A correlation in the three-state Potts model with couplings of both signs on the star (3.12.12) lattice with two types of bond

The infinite star (3.12.12) lattice has sites A to F in each cell (x,y). With a bare letter meaning cell 0, the bonds of type 1 are the translates of A–B, A–C, A–F(0,−1), B–C, B–E(−1,0) and C–D; those of type 2 are the translates of D–E, D–F and E–F. Each site has one of the colours a, b, c, and δᵢⱼ is 1 for equal colours and 0 otherwise. The Boltzmann weight has a factor (1/2)^δᵢⱼ for each bond of type 1 and (4/3)^δᵢⱼ for each bond of type 2. Bound ⟨δᵢⱼ⟩ on sites D and E, averaged over the lattice's symmetries, in any periodic Gibbs state.

Bounds are rounded outwards (lower ones down, upper ones up), and the gaps between them come from the printed numbers.

Averaging over lattice symmetries and permuting the colours keeps a state Gibbs. In a Gibbs state any finite set of free sites has Boltzmann probabilities given its boundary (the Dobrushin–Lanford–Ruelle equations), but the boundary's distribution is unknown. So any quantity's average lies between its least and greatest conditional mean, and terms that average to zero by symmetry may be added to it first. The tables give these conditional means, with one boundary state for each distinct row of means, and in each ⟨X⟩ is the wanted average.

Let site 0 = D be free, with the boundary 1 = C, 2 = E, 3 = F. Take X = (δ₀₂ + δ₀₃)/2 and Y = δ₂₃. By symmetry ⟨X⟩ = ⟨Y⟩.
boundary | odds a:b:c | X | Y | X − (1/35)(X − Y) | X + (3/22)(X − Y)
aaa | 8:9:9 | 4/13 | 1 | 0.327 | 0.213
aab | 2:4:3 | 1/3 | 0 | 34/105 | 0.379
abb | 9:32:18 | 32/59 | 1 | 0.555 | 623/1298
abc | 3:8:8 | 8/19 | 0 | 0.409 | 0.478
X − (1/35)(X − Y) is least at aab, so ⟨X⟩ ≥ 34/105. X + (3/22)(X − Y) is greatest at abb, so ⟨X⟩ ≤ 623/1298.

Let sites 0 = F(0,−1) and 1 = A be free, with the boundary 2 = D(0,−1), 3 = E(0,−1), 4 = B, 5 = C. Take X = (δ₀₂ + δ₀₃)/2, Y = δ₂₃, V = (δ₁₄ + δ₁₅)/2 and W = δ₄₅. By symmetry ⟨X⟩ = ⟨Y⟩ and ⟨V⟩ = ⟨W⟩.
boundary | odds aa:ab:ac:ba:bb:bc:ca:cb:cc | X | Y | V | W | X + (5/61)(X − Y) − (1/80)(V − W) | X + (1/8)(X − Y) + (1/34)(V − W)
aaaa | 8:64:64:9:18:36:9:36:18 | 68/131 | 1 | 13/131 | 1 | 0.491 | 0.432
aaab | 16:32:64:18:9:36:18:18:18 | 112/229 | 1 | 111/458 | 0 | 0.444 | 0.432
aabb | 64:32:128:72:9:72:72:18:36 | 224/503 | 1 | 59/503 | 1 | 0.411 | 0.350
aabc | 32:32:32:36:9:18:36:18:9 | 16/37 | 1 | 59/222 | 0 | 0.383 | 0.369
abaa | 2:16:16:4:8:16:3:12:6 | 31/83 | 0 | 9/83 | 1 | 0.415 | 0.394
abab | 2:4:8:4:2:8:3:3:3 | 14/37 | 0 | 9/37 | 0 | 0.406 | 1089/2516
abac | 4:16:8:8:8:8:6:12:3 | 26/73 | 0 | 37/146 | 0 | 0.38219 | 0.408
abcc | 16:32:8:32:16:8:24:24:3 | 56/163 | 0 | 19/163 | 1 | 0.383 | 0.361
X + (5/61)(X − Y) − (1/80)(V − W) is least at abac, so ⟨X⟩ ≥ 0.3821. X + (1/8)(X − Y) + (1/34)(V − W) is greatest at abab, so ⟨X⟩ ≤ 1089/2516.

Let sites 0 = D and 1 = E be free, with the boundary 2 = C, 3 = F, 4 = B(1,0). Take X = δ₀₁ and Y = (δ₀₃ + δ₁₃)/2. By symmetry ⟨X⟩ = ⟨Y⟩.
boundary | X | Y | X + (1/3)(X − Y) | X + (1/6)(X − Y)
aaa | 44/107 | 26/107 | 0.467 | 0.439
aab | 172/451 | 163/451 | 175/451 | 0.385
aba | 109/244 | 59/122 | 0.434 | 215/488
abc | 400/967 | 472/967 | 0.389 | 0.401
X + (1/3)(X − Y) is least at aab, so ⟨X⟩ ≥ 175/451. X + (1/6)(X − Y) is greatest at aba, so ⟨X⟩ ≤ 215/488.

Using every such identity gives a linear program for the boundary states' probabilities. Each row below adds one set of free sites, which replaces any that it contains. Gaps are relative to |⟨δᵢⱼ⟩ − 1/3|, the distance from random states, which is 0.0739 at the last row's midpoint.
region added | unknowns | ⟨δᵢⱼ⟩ ≥ | ⟨δᵢⱼ⟩ ≤ | gap | time
each single site | 8 | 0.324 | 0.480 | 211% | <0.01 s
D, E | 8 | 0.388 | 0.441 | 72% | <0.01 s
A, B | 8 | 0.388 | 0.431 | 58% | <0.01 s
F(0,−1), A | 18 | 0.388 | 0.430 | 57% | 0.01 s
D, E, F | 17 | 0.388 | 0.430 | 57% | 0.01 s
A, B, C | 16 | 0.388 | 0.427 | 53% | 0.01 s
D(0,−1), E(0,−1), F(0,−1), A | 13 | 0.401 | 0.413 | 16% | 0.01 s
D(−1,0), E(−1,0), F(−1,0), A, B | 17 | 0.4060 | 0.4085 | 3.4% | 0.03 s
D(−1,0), E(−1,0), F(−1,0), A, B, C | 10 | 0.4063 | 0.4084 | 2.8% | 0.02 s
D(0,−1), E(0,−1), F(0,−1), D(−1,0), E(−1,0), A, B | 51 | 0.40709 | 0.40734 | 0.34% | 1 s

In row 9, the range is [0.4043, 0.4126] from one region and its own symmetries alone, the same with identities between single sites and [0.4063, 0.4084] with those between pairs. The largest shifts, in total variation, that each neighbour alone can cause in a site's distribution sum to as much as 3×2/7 ≈ 0.857, so Dobrushin's criterion proves the Gibbs state unique. With the weight (1/2)^(δᵢⱼ) changed to w^(δᵢⱼ), row 9 gives [0.3982, 0.4188] at w = 1/5, [0.4037, 0.4118] at w = 1/3, [0.4070, 0.4074] at w = 2/3 and [0.4071, 0.4073] at w = 4/5.